Ground-state bootstrap of a loop of three Josephson junctions

Superconducting islands 1 and 2 and the ground, 0, are joined by the junctions 1–0, 1–2 and 2–0 (area 0.75). A junction of the default area, 1, has capacitance C and Josephson energy 2, in units of e²/2C. H = 4nᵀc⁻¹n + V, where c is the capacitance matrix in units of C, nⱼ = −i ∂/∂φⱼ counts Cooper pairs, with no cut-off, and
  V = −2 cos φ₁ − 1.5 cos φ₂ − 2 cos(φ₁ − φ₂).
Bound the ground energy E₀ on both sides.

Bounds, including derived ones, are rounded outwards (lower ones down, upper ones up). Gaps and growth factors come from the printed numbers.

Here c = [2, −1; −1, 1.75], so the charging energy is 2.8n₁² + 3.2n₁n₂ + 3.2n₂². The ground state is invariant under (φ₁, φ₂) → (−φ₁, −φ₂). For an angle θ, write i[H, θ] = 2κm with [θ, m] = i, and V′ = i[m, V]. The stationarity of m sin tθ is the recursion 2κt⟨m cos tθ m⟩ = ⟨V′ sin tθ⟩ − ½κt³⟨cos tθ⟩. For instance, at t = 1:
  θ = φ₁: κ = 2.8, m = (7n₁ + 4n₂)/7, V′ = (14 sin φ₁ + 6 sin φ₂ + 6 sin(φ₁ − φ₂))/7
    ⟨m cos θ m⟩ = (35 − 49⟨cos φ₁⟩ + 15⟨cos φ₂⟩ − 35⟨cos 2φ₁⟩ − 15⟨cos(φ₁ + φ₂)⟩ + 15⟨cos(φ₁ − φ₂)⟩ − 15⟨cos(2φ₁ − φ₂)⟩)/196
  θ = φ₁ − φ₂: κ = 2.8, m = (3n₁ − 4n₂)/7, V′ = (6 sin φ₁ − 6 sin φ₂ + 14 sin(φ₁ − φ₂))/7
    ⟨m cos θ m⟩ = (35 + 15⟨cos φ₁⟩ + 15⟨cos φ₂⟩ − 49⟨cos(φ₁ − φ₂)⟩ − 15⟨cos(2φ₁ − φ₂)⟩ − 15⟨cos(φ₁ − 2φ₂)⟩ − 35⟨cos(2φ₁ − 2φ₂)⟩)/196
  θ = φ₂: κ = 3.2, m = 0.5n₁ + n₂, V′ = sin φ₁ + 1.5 sin φ₂ − sin(φ₁ − φ₂)
    ⟨m cos θ m⟩ = (15 + 10⟨cos φ₁⟩ − 32⟨cos φ₂⟩ − 10⟨cos(φ₁ + φ₂)⟩ + 10⟨cos(φ₁ − φ₂)⟩ − 15⟨cos 2φ₂⟩ − 10⟨cos(φ₁ − 2φ₂)⟩)/128

For a real periodic F, H is the local energy ε = (H exp F)/exp F plus a positive form in the operators ∂ⱼ − ∂ⱼF. Take
  F = 0.4 cos φ₁ + 0.3 cos φ₂ + 0.4 cos(φ₁ − φ₂)
  ∂₁F = −0.4 sin φ₁ − 0.4 sin(φ₁ − φ₂)
  ∂₂F = −0.3 sin φ₂ + 0.4 sin(φ₁ − φ₂)
  ε = −0.592 − 1.072 cos φ₁ − 0.732 cos φ₂ + 0.224 cos 2φ₁ + 0.192 cos(φ₁ + φ₂) − 1.072 cos(φ₁ − φ₂) + 0.144 cos 2φ₂ + 0.192 cos(2φ₁ − φ₂) + 0.192 cos(φ₁ − 2φ₂) + 0.224 cos(2φ₁ − 2φ₂)
A sum of squares proves ε ≥ −2.48, so E₀ ≥ −2.48. With more harmonics,
  F = 0.59 cos φ₁ + 0.33 cos φ₂ − 0.03 cos 2φ₁ − 0.02 cos(φ₁ + φ₂) + 0.53 cos(φ₁ − φ₂) − 0.02 cos(2φ₁ − φ₂) − 0.02 cos(2φ₁ − 2φ₂)
  ε = −1.06556 − 0.45464 cos φ₁ − 0.77532 cos φ₂ + 0.15558 cos 2φ₁ + 0.16568 cos(φ₁ + φ₂) − 0.72624 cos(φ₁ − φ₂) + 0.16712 cos 2φ₂ − 0.09752 cos 3φ₁ − 0.0836 cos(2φ₁ + φ₂) + 0.26804 cos(2φ₁ − φ₂) − 0.03168 cos(φ₁ + 2φ₂) + 0.30656 cos(φ₁ − 2φ₂) + 0.00504 cos 4φ₁ + 0.00528 cos(3φ₁ + φ₂) − 0.08568 cos(3φ₁ − φ₂) + 0.00184 cos(2φ₁ + 2φ₂) + 0.16926 cos(2φ₁ − 2φ₂) + 0.00032 cos(φ₁ − 3φ₂) + 0.0048 cos(4φ₁ − φ₂) − 0.07072 cos(3φ₁ − 2φ₂) − 0.02112 cos(2φ₁ − 3φ₂) + 0.00448 cos(4φ₁ − 2φ₂) − 0.05936 cos(3φ₁ − 3φ₂) + 0.0032 cos(4φ₁ − 3φ₂) + 0.00224 cos(4φ₁ − 4φ₂)
Now ε ≥ −2.28, so E₀ ≥ −2.28.

At level L, an operator O combines products of up to L of V's exponentials, and of up to L − 1 with one nⱼ. Every state has ⟨O†O⟩ ≥ 0, and the ground state is stationary and has ⟨O†[H, O]⟩ ≥ 0 too. The least and greatest ⟨H⟩ that they allow bound E₀, by exactly checked semidefinite duals. The gap is from the lower bound to the best trial energy, relative to the energy gained from V, −E₀ ≈ 1.95.

L | operators | lower, from ⟨O†O⟩ alone | lower | upper | gap | seconds
1 | 9 | −2.44 | −2.29 | none | 0.17 | 0.09
2 | 33 | −2.009 | −1.9575 | −0.86 | 0.0027 | 0.5
3 | 75 | −1.9597 | −1.9522453 | −1.62 | 4.8×10⁻⁶ | 6

Trial states give E₀ ≤ −1.50 (a product state) and E₀ ≤ −1.9522360 (all |nⱼ| ≤ 15). The bootstrap's upper bound can't pass about −1.880, the ground energy with n shifted by (0, 0.5), whose commutators are the same. With constraints left out at level 2:

restriction | lower | distance from the best trial energy grows by
no exponential multiplies an nⱼ | −2.06 | ×20
⟨O†[H, O]⟩ ≥ 0 only at level 1, stationarity kept | −2.006 | ×10
no product of two exponentials | −2.037 | ×16
no new operator uses φ₁ | −2.008 | ×11
no new operator uses φ₁ − φ₂ | −2.008 | ×11

The constraints bound other means too. The last two columns are uncertified.

mean of | certified at level 2, with ⟨H⟩ ≤ the trial energy | an optimum of ⟨O†O⟩ ≥ 0 at level 1 | product state
cos φ₁ | [0.614, 0.648] | 0.65 | 0.64
cos(φ₁ − φ₂) | [0.614, 0.648] | 0.65 | 0.37
cos φ₂ | [0.565, 0.602] | 0.61 | 0.58
n₁² | [0.350, 0.392] | 0.28 | 0.26
n₁n₂ | [−0.201, −0.171] | −0.14 | 0 within 10⁻⁴
n₂² | [0.293, 0.335] | 0.24 | 0.20

O = −sin φ₁ − sin(φ₁ − φ₂) has zero mean, ⟨O[H, O]⟩ ≤ 4.383 and ⟨O²⟩ ≥ 1.109, so E₁ − E₀ ≤ 3.953 (diagonalization gives 3.418). With a flux phase of π/2 on junction 1–2 instead, level 2 and a trial state put E₀ in [−1.5662, −1.5632], higher by at least 0.386. With a flux phase of π on junction 1–2 instead, level 2 and a trial state put E₀ in [−1.00161, −1.00072], higher by at least 0.950. Second-order perturbation theory gives −1.780, which is provably too high. The harmonic approximation min V + ½Σω, with min V ≈ −5.5 and ω ≈ 4, 4, gives −1.5, which is provably too high.